The mixture A₄B₂ in a one-dimensional trap, with contact forces

Four bosons A of mass 1 and two bosons B of mass 3 move in ℝ, each with p²/2m + ½mx² (ħ = ω = 1). A pair at distance r has V = 0 for AA, V = −0.5δ(r) for AB and V = −0.5δ(r) for BB. E is the ground-state energy.

Bounds, including those on the pairs' levels, are rounded outwards (lower ones down, upper ones up); a tiny safety margin can shift even round values. The gap and percentages come from the printed numbers.

The total mass is 4 + 6 = 10. Post's identity makes H − 1/2 a sum of pair terms ½wp² + ½kr² + V, with k = mm′/10 and w = (m + m′)²/(10mm′). For gδ(r) the lowest level is η√(wk), where 2Γ(¾ − η/2)/Γ(¼ − η/2) = −γ and γ = g/(w³k)^¼.
pair | number | k | w | √(wk) | γ | η | level ≥
AA | 6 | 1/10 | 2/5 | 0.2000 | 0 | 0.5000 | 0.0999
AB | 8 | 3/10 | 8/15 | 0.4000 | −1.0825 | −0.4422 | −0.1769
BB | 1 | 9/10 | 2/5 | 0.6000 | −1.02062 | −0.3669 | −0.2202
So E ≥ 0.5 + 6 × 0.0999 − 8 × 0.1769 − 0.2202 = −0.5360.

The internal kinetic energy of A₄ and B₂ can be reshared, since any normalized mix of pᵢ − P/N, pⱼ − P′/N′ and two species' relative momentum is conjugate to r, with P and P′ their total momenta. A share s from N bosons of total mass M gives like pairs w = 4s/M, and n unlike pairs √w = Σ√(s(N − 1)²/Mn) + √((M + M′)²/10MM′n). A gives 0.09 (was 2/5) to AA and 0.91 (was 3/5) to AB; B gives 0.36 (was 2/5) to AB and 0.64 (was 3/5) to BB (10 ms to optimize).
pair | w, rounded down | √(wk) | γ | η | level ≥
AA | 0.09 × 1 ≥ 0.090000 | 0.09487 | 0 | 0.5000 | 0.0474
AB | [√(0.91 × 9/32) + √(0.36 × 1/48) + √(5/96)]² ≥ 0.67358 | 0.4495 | −0.9087 | −0.2381 | −0.1071
BB | 0.64 × 2/3 ≥ 0.42666 | 0.6197 | −0.9724 | −0.3102 | −0.1923
Now E ≥ 0.5 + 6 × 0.0474 − 8 × 0.1071 − 0.1923 = −0.2647.

From above take exp(−½Σar²), with a = 0.12 for AA, 0.6 for AB and 1.9 for BB. A pair has ⟨r²⟩ = (1/2)R and ⟨δ⟩ = 1/√(πR), where R is its resistance in a network of conductances a. Modes within A have stiffness 4 × 0.12 + 2 × 0.6 = 1.68 and within B have stiffness 4 × 0.6 + 2 × 1.9 = 6.2. Energies are rounded up.
pair | R | (1/4)a(1/m + 1/m′) | (1/4)kR | ⟨V⟩ | all such pairs
AA | 2/1.68 ≈ 1.190 | 0.0600 | 0.0298 | 0 | 0.5388
AB | (3/4)/1.68 + (1/2)/6.2 + 1/4.800 ≈ 0.7354 | 0.2000 | 0.0552 | −0.3289 | −0.5896
BB | 2/6.2 ≈ 0.3226 | 0.3167 | 0.0726 | −0.4966 | −0.1073
With the centre of mass, E ≤ 0.3419.

So −0.2647 ≤ E ≤ 0.3419. The gap 0.6066 is 19% of the trial state's Σ|⟨V⟩| = 3.13, and resharing closed 31% of Post's. Gaussians of the unrounded widths overshoot the reshared levels by totals of 0.0078 for AA, 0.4990 for AB and 0.0990 for BB, leaving 0.0008 for the trial state's extra kinetic energy and rounding.

Changing only AB gives:
V for AB | A's share to AB | Post | reshared | upper
0.5δ(r) | 0.62 | 3.803 | 3.867 | 4.422
−0.25δ(r) | 0.78 | 1.265 | 1.339 | 1.557
−δ(r) | 0.983 | −6.461 | −4.836 | −2.766